Heat-bath dynamics of the paths of a 3-state Markov chain

A doubly infinite sequence of the letters a, b, c is a stationary Markov chain, whose transition matrix is [[2,1,0], [1,1,1], [0,3,0]]/3. At rate 1 each site is redrawn given all the others. Bound the generator's gap Δ in equilibrium.

All bounds are rounded outwards (lower ones down, upper ones up). The percentage width comes from the printed bounds, as does the percentage after “at least”, which is rounded down.

Minus the generator is H = Σhᵢ, with projectors hᵢ = 1 − (conditional average over site i). In each context, with a dot for that site, the odds of a:b:c are
4:1:0 in a·a
2:1:0 in a·b b·a
1:1:3 in b·b
Elsewhere its value is forced.
The moves connect all fillings of 2 or more sites, so only constants are invariant.

Path coupling gives Δ ≥ κ if a one-site difference between two copies always heals faster, by κ, than it spreads. The same update rule extends to forbidden configurations, so the copies may pass through those. The difference heals at rate 1, and spreads at the total variation by which it shifts a neighbour's law. When the site beyond is a, b, c, that is:
difference | either side | worst total
a/b | 2/15, 3/5, 0 | 6/5
a/c | 4/5, 2/3, 0 | 8/5
b/c | 2/3, 4/5, 0 | 8/5
So κ = 1 − 8/5 = −3/5, which fails.

H² is H plus anticommutators, and only nearby ones can be negative. They obey {hᵢ,hⱼ} ≥ −c(hᵢ + hⱼ), with c the largest canonical correlation below 1 between the two sites, given the rest. The leading cases, one for each nonzero value:
context | joint weights | c²
a··a | [[8,2,0], [2,1,0], [0,0,0]] | 4²/(10·3·10·3) = 4/225
a··b | [[4,2,0], [1,1,3], [0,0,0]] | 104/225
b··b | [[2,1,0], [1,1,3], [0,3,0]] | 225x² − 184x + 36 = 0, x = (92 + 2√91)/225
So c ≤ 0.703: H² ≥ (1 − 2c)H has coefficient −0.406 and fails.

The transfer matrix on a, b, c is [[2,1,0], [1,1,1], [0,3,0]]/3. From (x − 1)(9x² − 2) = 0 its top eigenvalue is 1, with left vector (3, 3, 1) and right (1, 1, 1). So P(aa) = 2/7, P(ab) = 1/7, P(ba) = 1/7, P(bb) = 1/7, P(bc) = 1/7, P(cb) = 1/7.

Upper bounds. A test function Σₓe^(ikx)uₓ gives Δ ≤ f/S, its Dirichlet form over its variance, per site. Below, [w] is 1 where the string w occurs and 0 elsewhere. For u = [b] − [c] at k = π, f sums probability × rate × |change|² over one direction of each move that contributes: (c→a) 1/7 × 1/5 × 1; (c→b) 1/7 × 1/5 × 4; a(b→a)a 1/21 × 4/5 × 1; a(b→a)b 1/21 × 2/3 × 1; b(b→a)a 1/21 × 2/3 × 1; b(b→a)b 1/21 × 1/5 × 1. S is the Fourier sum of the covariances at all distances. The best few distinct bounds from each length of string, with k the best multiple of π/2 or π/3 for each u:
u | mean | covariance at distance 0, 1, … | k | S | f | Δ ≤
[a] | 3/7 | 12/49, 5/49, 8/147 | 0 | 222/343 | 44/315 | 0.216
[c] | 1/7 | 6/49, −1/49, 4/147 | π | 12/49 | 2/35 | 7/30
[a] − [c] | 2/7 | 24/49, 10/49, 16/147 | 0 | 444/343 | 16/63 | 196/999
[b] − [c] | 2/7 | 24/49, −11/49, 16/147 | π | 66/49 | 16/63 | 56/297
[aa] | 2/7 | 10/49, 16/147, 20/441 | 0 | 206/343 | 68/315 | 0.360
[bc] | 1/7 | 6/49, −1/49, 4/147 | π | 12/49 | 2/35 | 7/30
[aaa] | 4/21 | 68/441, 40/441, 64/1323 | 0 | 1580/3087 | 4/15 | 0.522
[bcb] | 1/7 | 6/49, −1/49, 4/147 | π | 12/49 | 2/35 | 7/30
Optimizing u on 2, 3, 4, 5, 6 sites (3, 8, 17, 39, 87 parameters, 0.09 s) gives Δ ≤ 0.180, 0.1527, 0.1521, 0.1519, 0.1518 at k = π.

Lower bounds. Let εₘ be the least nonzero level of m consecutive terms with the worst fixed boundary. Terms more than 1 apart commute, so their products are ≥ 0, and ‖h‖ ≤ 1. Squaring the block and adding its translates, as Knabe did, then gives Δ ≥ (mεₘ − 1)/(m − 1). Gosset and Mozgunov's weights j(m + 1 − j) on the terms give (ε₇ − 1/12) at m = 7. A semidefinite program also finds a γ for which H² − γH splits into positive m-term pieces and positive distant products, so Δ ≥ γ.
m | largest matrix | εₘ ≥ | that boundary | Knabe | Gosset–Mozgunov | unknowns in the program | γ | seconds
2 | 6 | 0.2973 | b…b | none | none | 6 | fails (≈ −0.38) | 0.02
3 | 14 | 0.2205 | b…b | none | none | 49 | 0.0581 | 0.06
4 | 31 | 0.2080 | b…b | none | 1/105 | 290 | 0.140 | 0.1
5 | 70 | 0.1823 | b…b | none | 0.0431 | 1562 | 0.1488 | 1
6 | 157 | 0.1808 | b…b | 0.0169 | 0.0763 | 8106 | 0.1500 | 109
7 | 353 | 0.1696 | b…b | 0.0312 | 0.0862 | – | not run | 0.3

So 0.1500 ≤ Δ ≤ 0.1518, a width of 1.2% of the upper bound. The level ε₇ exceeds Δ by at least 11%.